The equation of state of the depleted Kondo model on the dice lattice

Spin-½ electrons move on an infinite two-dimensional lattice with sites A, B and C in each cell. Each site i of kind A also has a localized spin ½, labelled i′. Each cell's bonds, with the far end's cell offset in brackets, are A–B, B–A(1,0), C–A(1,0), B–A(0,1), C–A(0,1), C–A(1,1). Coordination numbers are 6 for A, and 3 for B and C.

  H = −Σ_bonds t T_ij + Σ_sites J_K S_i·S_i′,

with T_ij = Σ_σ (c†_iσ c_jσ + h.c.), n_i = n_i↑ + n_i↓ and S_i the spin at i. Here t = 1; J_K = 2 on A; J_K = 0 on B and C. Let e(n) be the ground-state energy per site at n electrons per site. What do bounds on it prove about the chemical potential, the charge gap at n = 4/3 and phase separation?

Bounds are rounded outwards (lower ones down, upper ones up), the lines' intercepts down and trial values Φ up. Percentages come from the printed numbers.

Lower bounds come from Anderson's argument. In a symmetry-averaged state equivalent terms have equal means, so one cell of H − μ Σ n_i has the same mean as any cluster operator h with the same total coefficient for each type of term. That mean is at least the lowest level of h over all particle numbers. The equivalent sites are B ~ C. The coefficients are optimized on the sites A00 B00 A01, and then on A00 B00 C00 A01 A10, there with T_ij and S_i·S_j allowed on further pairs, in 1 s a point. Sites are named by position, so B10 is site B of cell (1,0). Upper bounds are from mean-field states or strips in matrix-product states of bond dimension up to 64. The gap between the two is given relative to the energy that the upper bound gains over uncorrelated sites, filled at random so as to minimize just the on-site terms.

At n = 4/3, with sites numbered from 1 as listed, the coefficients on three sites, at μ = 1.84, round to
  h = −6(T_12 + T_23)/2 + 2(S_1·S_1′ + S_3·S_3′)/2 − 1.84(n_1 + n_3)/2 − 3.68 n_2.
With 0, 1, 2, … electrons the lowest levels are about 0.00, −6.95, −13.55, −15.00, −15.469, −13.57, −11.04. The proved minimum gives e ≥ [−15.4693 + 1.84 × 4]/3 ≥ −2.704.

The table's other lower bounds, including all those on 5 sites, come from separate certificates that are not shown. Unless stated otherwise, what follows uses the better lower bound in each row. Each certificate holds at every density, as a line of slope μ below e(n).
n | lower bound, 3 sites | lower bound, 5 sites | upper bound | uncorrelated sites | gap | the better bound's line
1/3 | −1.546 | −1.451 | −1.044 | −0.500 | 75% | −0.174 − 3.831n
2/3 | −2.704 | −2.062 | −1.496 | −0.500 | 57% | −1.316 − 1.12n
1 | −3.012 | −2.166 | −1.496 | −0.500 | 67% | −2.166
4/3 | −2.704 | −2.062 | −1.496 | −0.500 | 57% | −3.556 + 1.12n
5/3 | −1.546 | −1.451 | −1.044 | −0.500 | 75% | −7.836 + 3.831n
Exactly, e(0) = 0 and e(2) = 0.

Since e is convex, its slopes on either side of n lie between those of any chords to a lower and a higher density. The best chords give:
  n = 1/3: μ ≥ (−1.451 − 0)/(1/3) ≥ −4.36 and μ ≤ (−1.496 + 1.451)/(1/3) ≤ −0.13
  n = 2/3: μ ≥ (−2.062 + 1.044)/(1/3) ≥ −3.06 and μ ≤ (−1.496 + 2.062)/(2/3) ≤ 0.85
  n = 1: μ ≥ (−2.166 + 1.044)/(2/3) ≥ −1.69 and μ ≤ (−1.044 + 2.166)/(2/3) ≤ 1.69
  n = 4/3: μ ≥ (−2.062 + 1.496)/(2/3) ≥ −0.85 and μ ≤ (−1.044 + 2.062)/(1/3) ≤ 3.06
  n = 5/3: μ ≥ (−1.451 + 1.496)/(1/3) ≥ 0.13 and μ ≤ (0 + 1.451)/(1/3) ≤ 4.36
The charge gap at n = 4/3, the jump of the slope, is at most 3.06 + 0.85 = 3.91. Chords cannot show that it is positive.

If two densities coexist, e is linear between them. That rules out these pairs, and any that enclose them:
  0 and 2/3: mixed with weights 1/2 and 1/2, they have energy at least −1.031, but e(1/3) ≤ −1.044;
  1/3 and 5/3: mixed with weights 3/4 and 1/4, they have energy at least −1.451, but e(2/3) ≤ −1.496;
  4/3 and 2: mixed with weights 1/2 and 1/2, they have energy at least −1.031, but e(5/3) ≤ −1.044.

At a given μ the density minimizes e − μn. A line a + sn and a trial value Φ of e − μn then require a + (s − μ)n ≤ Φ.
  At μ = −2.5 the state with n = 1/3 reaches −0.210, so n ≥ (−0.210 + 0.174)/(−3.831 + 2.5) ≥ 0.02 and n ≤ (−0.210 + 2.166)/(0 + 2.5) ≤ 0.79.
  At μ = −1 the state with n = 2/3 reaches −0.829, so n ≥ (−0.829 + 0.174)/(−3.831 + 1) ≥ 0.23 and n ≤ (−0.829 + 3.556)/(1.12 + 1) ≤ 1.29.
  At μ = 1 the state with n = 4/3 reaches −2.829, so n ≥ (−2.829 + 1.316)/(−1.12 − 1) ≥ 0.71 and n ≤ (−2.829 + 7.836)/(3.831 − 1) ≤ 1.77.
  At μ = 2.5 the state with n = 5/3 reaches −5.210, so n ≥ (−5.210 + 2.166)/(0 − 2.5) ≥ 1.21 and n ≤ (−5.210 + 7.836)/(3.831 − 2.5) ≤ 1.98.